Moment hierarchy for the transverse-field Ising ferromagnet on a modulated square-octagon lattice, J = (−0.2, −1, −0.5), h = 1.5

Spins 1/2 with Pauli matrices X, Y, Z sit on an infinite square-octagon lattice with a periodic pattern of couplings. Its 2D cell has eight sites (A1 to A4, B1 to B4), and B2(0,1) is B2 shifted by (0,1) cells. Each cell's twelve bonds form three symmetry classes:
class 1, J₁ = −0.2: A1–A2, A1–A4, A2–A3, A3–A4 (making squares)
class 2, J₂ = −1: B1–B2, B1–B3, B2–B4, B3–B4 (making squares)
class 3, J₃ = −0.5: A1–B1, A2–B2(0,1), A3–B4(1,1), A4–B3(1,0) (making dimers)
H = Σ J ZᵢZⱼ − h Σ Xᵢ counts each bond once, with h = 1.5. Bound the ground-state energy per site, e.

Bounds and proved ranges are rounded outwards (lower ends down, upper ends up), and a tiny safety margin can shift even round values. Gaps and percentages come from the printed numbers.

Let z₁, z₂, z₃ be the means of ⟨ZZ⟩ over each class and x(A), x(B) those of ⟨X⟩ over each letter's sites. Then e = −0.1 z₁ − 0.5 z₂ − 0.25 z₃ − 0.75 x(A) − 0.75 x(B). Squares give a first bound. Products are symmetrized, so that anticommuting strings cancel, and a string outside H is bounded by ±1.
Call A1 site 0 and A2, A4, B1 sites 1 to 3, with T₁ = Z₀Z₁+Z₀Z₂, T₂ = Z₀Z₃ and T₃ = X₀. For V = −1.1 + 0.06 T₁ + 0.34 T₂ + T₃,
  0 ≤ V² = 1.21 − 0.132 T₁ − 0.748 T₂ − 2.2 T₃ + 0.0036 T₁² + 0.0408 T₁T₂ + 0.12 T₁T₃ + 0.1156 T₂² + 0.68 T₂T₃ + T₃².
On average T₁ = 2z₁, T₂ = z₃, T₃ = x(A), T₁² ≤ 4, T₁T₂ ≤ 2, T₁T₃ = 0, T₂² = 1, T₂T₃ = 0 and T₃² = 1, so −0.264 z₁ − 0.748 z₃ − 2.2 x(A) ≥ −2.4216.
Call B1 site 0 and B2, B3, A1 sites 1 to 3, with T₁ = Z₀Z₁+Z₀Z₂, T₂ = Z₀Z₃ and T₃ = X₀. For V = −1.2 + 0.33 T₁ + T₃,
  0 ≤ V² = 1.44 − 0.792 T₁ − 2.4 T₃ + 0.1089 T₁² + 0.66 T₁T₃ + T₃².
On average T₁ = 2z₂, T₃ = x(B), T₁² ≤ 4, T₁T₃ = 0 and T₃² = 1, so −1.584 z₂ − 2.4 x(B) ≥ −2.8756.
Multiplying by 0.3342 and 0.3125 and adding gives e ≥ −1.70793 + R, with the remainder R = −0.01178 z₁ − 0.005 z₂ − 0.00002 z₃ − 0.01476 x(A) (rounded away from zero). Since z₁ ≤ 1, z₂ ≤ 1, z₃ ≤ 1 and x(A) ≤ 1, R ≥ −0.03156. So e ≥ −1.7395.

Any state bounds e from above. These repeat a unit along the given cell vectors, perhaps with commuting or disjoint gates on top, so that interval arithmetic can evaluate them on the infinite lattice.
optimized unit | repeated by | e ≤
eight unentangled spins | (1,0) (0,1) | −1.5582
eight spins with 12 commuting gates exp(−iθSᶻSᶻ), one a bond, in local axes | (1,0) (0,1) | −1.5972
one 16-site cluster | (1,1) (1,−1) | −1.6200
one 16-site cluster joined by two 4-site gates | (1,1) (1,−1) | −1.6225

The matrix ⟨P†Q⟩ over any list of operators is positive semidefinite in every state. A ground state averaged over symmetries keeps its energy, so entries can be equated under translations and 8 point operations, and many vanish or coincide by spin symmetries and time reversal. Optimizing over the remaining entries, or moments, is a semidefinite program, whose dual certificate is verified in interval arithmetic. Lists are centred on A1 and B1, with 1 included, and reach is the sum of an operator's sites' distances from the centre, in bonds. For example, with A1, A2, B1, A4 as sites 0 to 3, the matrix's real part includes
P \ Q | Z₀ | Z₁ | Z₂ | Z₃ | iY₀
Z₀ | 1 | z₁ | z₃ | z₁ | x(A)
Z₁ | z₁ | 1 | ⟨Z₁Z₂⟩ | ⟨Z₁Z₃⟩ | 0
Z₂ | z₃ | ⟨Z₁Z₂⟩ | 1 | ⟨Z₁Z₂⟩ | 0
Z₃ | z₁ | ⟨Z₁Z₃⟩ | ⟨Z₁Z₂⟩ | 1 | 0
iY₀ | x(A) | 0 | 0 | 0 | 1

rung | operators added (how many at each centre) | moments | e ≥ | relative gap to −1.6225 | uncertified z₁, z₂, z₃, x(A), x(B) | seconds
1 | X, Y, Z to reach 1 (12+12); H's own bond strings to reach 1 (3+3) | 29 | −1.6556 | 2.0% | 0.18, 0.52, 0.30, 0.94, 0.79 | <0.1
2 | X, Y, Z to reach 2 (27+27); H's own bond strings to reach 5 (18+18) | 167 | −1.6359 | 0.83% | 0.12, 0.50, 0.25, 0.96, 0.79 | <0.1
3 | other Pauli strings on bonds to reach 1 (24+24) | 305 | −1.6273 | 0.30% | 0.11, 0.46, 0.23, 0.96, 0.81 | <0.1
4 | products of spins two steps apart to reach 2 (72+72) | 777 | −1.6254 | 0.18% | 0.10, 0.45, 0.22, 0.97, 0.82 | 0.3
5 | three-spin products to reach 2 (81+81) | 1001 | −1.6251 | 0.16% | 0.10, 0.45, 0.22, 0.97, 0.82 | 0.8
6 | X, Y, Z to reach 5 (123+123) | 4352 | −1.6230 | 0.031% | 0.07, 0.44, 0.20, 0.97, 0.82 | 14
Three-spin products live on connected triples.

Starting from rung 5's −1.6251, each group of operators is either dropped or extended by one shell, and the extensions' gains were used to choose rung 6:
operators | e ≥ if dropped | next reach (how many) | moments | e ≥ if extended
X, Y, Z | −1.6254 | 3 (51+51) | 1853 | −1.6233
H's own bond strings | −1.6255 | 7 (33+33) | 1587 | −1.6250
other Pauli strings on bonds | −1.6253 | 3 (72+72) | 1963 | −1.6246
products of spins two steps apart | −1.6260 | not run | – | –
three-spin products | −1.6254 | 3 (243+243) | 2573 | −1.6244
Dropping products of spins two steps apart costs most, 0.0009 or 35% of that rung's gap. Of the extensions that were run, that of X, Y, Z gains most, 0.0018 or 69% of that rung's gap. Adding other Pauli strings on bonds gained 0.0086 at first, but only 0.0002 of that is lost by dropping them now.

Rung 6 raises the −1.7395 worked out above to −1.6230, with a separate certificate that isn't printed. So −1.6230 ≤ e ≤ −1.6225. Quantum Monte Carlo on 800 sites at temperature 1/10 gives an uncertified −1.6229 ± 0.0004. Minimizing and maximizing a mean under rung 5 and e ≤ −1.6225 bounds it too.
symmetry-averaged mean | rung 6, uncertified | best trial state | proved range
z₁ | 0.074 | 0.067 | 0.034 to 0.171
z₂ | 0.435 | 0.433 | 0.370 to 0.520
z₃ | 0.197 | 0.192 | not run
x(A) | 0.974 | 0.976 | not run
x(B) | 0.824 | 0.826 | 0.760 to 0.866
ZZ on A1–A3 (2 steps) | 0.018 | not run | −0.060 to 0.155
ZZ on A1–B2 (2 steps) | 0.121 | not run | 0.079 to 0.211
ZZ on A1–B4 (3 steps) | 0.103 | not run | 0.054 to 0.212
ZZ on A1–A2(0,−1) (3 steps) | 0.037 | not run | not run
ZZ on A1–A3(−1,0) (4 steps) | 0.012 | not run | not run

At other values of h, rung 5 and a state with commuting gates, its repeating unit and angles chosen afresh for each row, give these bounds, beside some of the rung's uncertified means:
h | e ≥ | e ≤ | relative gap | x(A) | x(B) | ZZ on A1–A3
0 | −0.8501 | −0.8499 | 0.024% | 0.00 | 0.00 | 1.00
0.5 | −0.9437 | −0.9430 | 0.074% | 0.53 | 0.22 | 0.72
1 | −1.2168 | −1.2032 | 1.1% | 0.87 | 0.55 | 0.26
2 | −2.0879 | −2.0758 | 0.58% | 0.99 | 0.91 | 0.02
2.5 | −2.5682 | −2.5619 | 0.25% | 0.99 | 0.95 | 0.01
3.5 | −3.5474 | −3.5450 | 0.068% | 1.00 | 0.97 | 0.004